A one-dimensional cluster ABCD with contact forces

The real line holds one particle A of mass 2, one particle B of mass 1, one particle C of mass 1 and one particle D of mass 2. H = Σpᵢ²/2mᵢ + Σgᵢⱼδ(xᵢ − xⱼ) over six pairs (ħ = 1), where g(AB) = −4, g(AC) = −2, g(AD) = −1, g(BC) = −4, g(BD) = 1 and g(CD) = 0. Is ABCD stable, and where is the bottom E of its spectrum?

Decimal bounds are rounded outwards (lower ones down, upper ones up). Percentages come from the printed bounds.

A pair of reduced mass μ has the cusp exp(−κ|x|), with κ = −μg: κ(AB) = 4 × 2/3 = 8/3, κ(AC) = 2 × 2/3 = 4/3, κ(AD) = 1 × 1 = 1, κ(BC) = 4 × 1/2 = 2, κ(BD) = −1 × 2/3 = −2/3 and κ(CD) = 0 × 2/3 = 0. So AB is bound at −½ × 8/3 × 4 = −16/3, AC is bound at −½ × 4/3 × 2 = −4/3, AD is bound at −½ × 1 × 1 = −1/2 and BC is bound at −½ × 2 × 4 = −4.

Hall–Post: the internal kinetic energy is the sum of the pairs' relative ones with weights (mᵢ + mⱼ)/6, and each weight divides that pair's energy. Dropping the BD repulsion leaves E ≥ −(16/3)/(1/2) − (4/3)/(1/2) − (1/2)/(2/3) − 4/(1/3) = −313/12 ≥ −26.0834.

Barta: E is at least the least Hψ/ψ of any positive ψ. The product ψ of the six cusps cancels every δ, and decays in each gap at the rate a = Σκ of the pairs spanning it. With vᵢ = −∂ᵢ ln ψ/mᵢ, the twelve orderings up to reflection have
ordering | a | v | Hψ/ψ = −Σ½mv² | probability, rounded to sum to 1
ABCD | 5, 11/3, 1/3 | −5/2, 4/3, 10/3, 1/6 | −229/18 | 0.1341
ABDC | 5, 11/3, 10/3 | −5/2, 4/3, 1/6, 10/3 | −229/18 | 0.0134
ACBD | 5, 17/3, 1/3 | −5/2, −2/3, 16/3, 1/6 | −373/18 | 0.0868
ACDB | 5, 17/3, 4 | −5/2, −2/3, 5/6, 4 | −91/6 | 0.0072
ADBC | 5, 10/3, 10/3 | −5/2, 5/6, 0, 10/3 | −25/2 | 0.0148
ADCB | 5, 10/3, 4 | −5/2, 5/6, −2/3, 4 | −91/6 | 0.0123
BACD | 4, 11/3, 1/3 | −4, 1/6, 10/3, 1/6 | −245/18 | 0.1677
BADC | 4, 11/3, 10/3 | −4, 1/6, 1/6, 10/3 | −245/18 | 0.0168
BCAD | 4, 10/3, 1/3 | −4, 2/3, 3/2, 1/6 | −21/2 | 0.1845
BDAC | 4, 17/3, 10/3 | −4, −5/6, 7/6, 10/3 | −281/18 | 0.0108
CABD | 10/3, 17/3, 1/3 | −10/3, −7/6, 16/3, 1/6 | −127/6 | 0.1302
CBAD | 10/3, 10/3, 1/3 | −10/3, 0, 3/2, 1/6 | −47/6 | 0.2214
The least value, in CABD, proves E ≥ −127/6 ≥ −21.1667. The probabilities go as 1/Πa, and averaging with their unrounded values gives E ≤ −955/72 ≤ −13.2638.

The v need not be a gradient. Squaring ∂ᵢ + mᵢvᵢ proves E ≥ −max Σ½mv² whenever the separation speeds of two neighbours, before and after their exchange, add up to at least −2g: 8 for AB, 4 for AC, 2 for AD, 8 for BC, −2 for BD and 0 for CD. The optimum rounds to this, with v reversed and negated in mirror images.
ordering | v | Σ½mv²
ABCD | −2.49, 0.76, 3.84, 0.18 | 13.8941
ABDC | −2.5, 0.86, 0.16, 3.82 | 13.9416
ACBD | −2.03, −0.53, 4.39, 0.1 | 13.9074
ACDB | −2.44, −0.95, 1.19, 3.48 | 13.87615
ADBC | −2.7, 1.16, −0.14, 3.24 | 13.8942
ADCB | −2.39, 1.11, −1.03, 3.59 | 13.9187
BACD | −4.27, 0.48, 3.01, 0.15 | 13.8994
BADC | −4.24, 0.4, 0.2, 3.06 | 13.8706
BCAD | −4.58, 0.34, 1.81, 0.31 | 13.9182
BDAC | −3.24, −1.18, 1.02, 3.53 | 13.91205
CABD | −3.12, −0.62, 4.16, 0.1 | 13.9144
CBAD | −4.09, −1.01, 2.21, 0.35 | 13.8807
In CABD, for instance, CA has 2.5 + 1.5 = 4 with ACBD, AB has 4.78 + 3.22 = 8 with CBAD and BD has −4.06 + 2.06 = −2 with CADB. Hence E ≥ −13.9416.

For an upper bound, let the rate in a gap depend freely on the two groups that it separates: a = 4.3 for A–BCD, 4.5 for B–ACD, 3.5 for C–ABD, 0.01 for D–ABC, 3.5 for AB–CD, 4.5 for AC–BD and 4.2 for AD–BC.
ordering | probability, rounded to sum to 1 | v | Σ½mv² | contacts Σga
ABCD | 0.1811 | −2.15, 0.8, 3.49, 0.005 | 11.03 | −17.2 − 14 = −31.2
ABDC | 0.0005 | −2.15, 0.8, 0, 3.5 | 11.07 | −17.2 + 3.5 = −13.7
ACBD | 0.1408 | −2.15, −0.2, 4.49, 0.005 | 14.72 | −8.6 − 18 + 0.01 = −26.59
ACDB | 0.0003 | −2.15, −0.2, 0, 4.5 | 14.77 | −8.6 + 4.5 = −4.1
ADBC | 0.0004 | −2.15, 0.05, 0.7, 3.5 | 11.00 | −4.3 + 4.2 − 14 = −14.1
ADCB | 0.0004 | −2.15, 0.05, −0.3, 4.5 | 14.80 | −4.3 − 18 = −22.3
BACD | 0.1730 | −4.5, 0.5, 3.49, 0.005 | 16.47 | −18 − 7 = −25
BADC | 0.0005 | −4.5, 0.5, 0, 3.5 | 16.50 | −18 − 3.5 = −21.5
BCAD | 0.1442 | −4.5, 0.3, 2.095, 0.005 | 14.56 | −18 − 8.4 − 0.01 = −26.41
BDAC | 0.0004 | −4.5, 0, 0.5, 3.5 | 16.50 | 4.5 − 4.5 − 7 = −7
CABD | 0.1730 | −3.5, −0.5, 4.49, 0.005 | 16.46 | −7 − 18 + 0.01 = −24.99
CBAD | 0.1854 | −3.5, −0.7, 2.095, 0.005 | 10.76 | −14 − 16.8 − 0.01 = −30.81
The unrounded entries give E ≤ −13.7031, and sums of 3, 8 and 24 such functions give −13.7165, −13.7444 and −13.7494 (0.99 s).

Against E ≤ −13.7494, relative gaps are 90% for Hall–Post, 54% for Barta and 1.1% for the unrounded v, whose bound is −13.9024 (30 ms). Dropping the BD repulsion lowers that to −14.464.

The same bound on the fragments gives thresholds of at least −13.8315 for D + ABC, at least −5.4211 for C + ABD, −16/3 for AB + CD, −9/2 for AD + BC, at least −4.0001 for A + BCD, at least −1.9008 for B + ACD and −4/3 for AC + BD. The upper bound is not below the value for D + ABC, so stability is left open.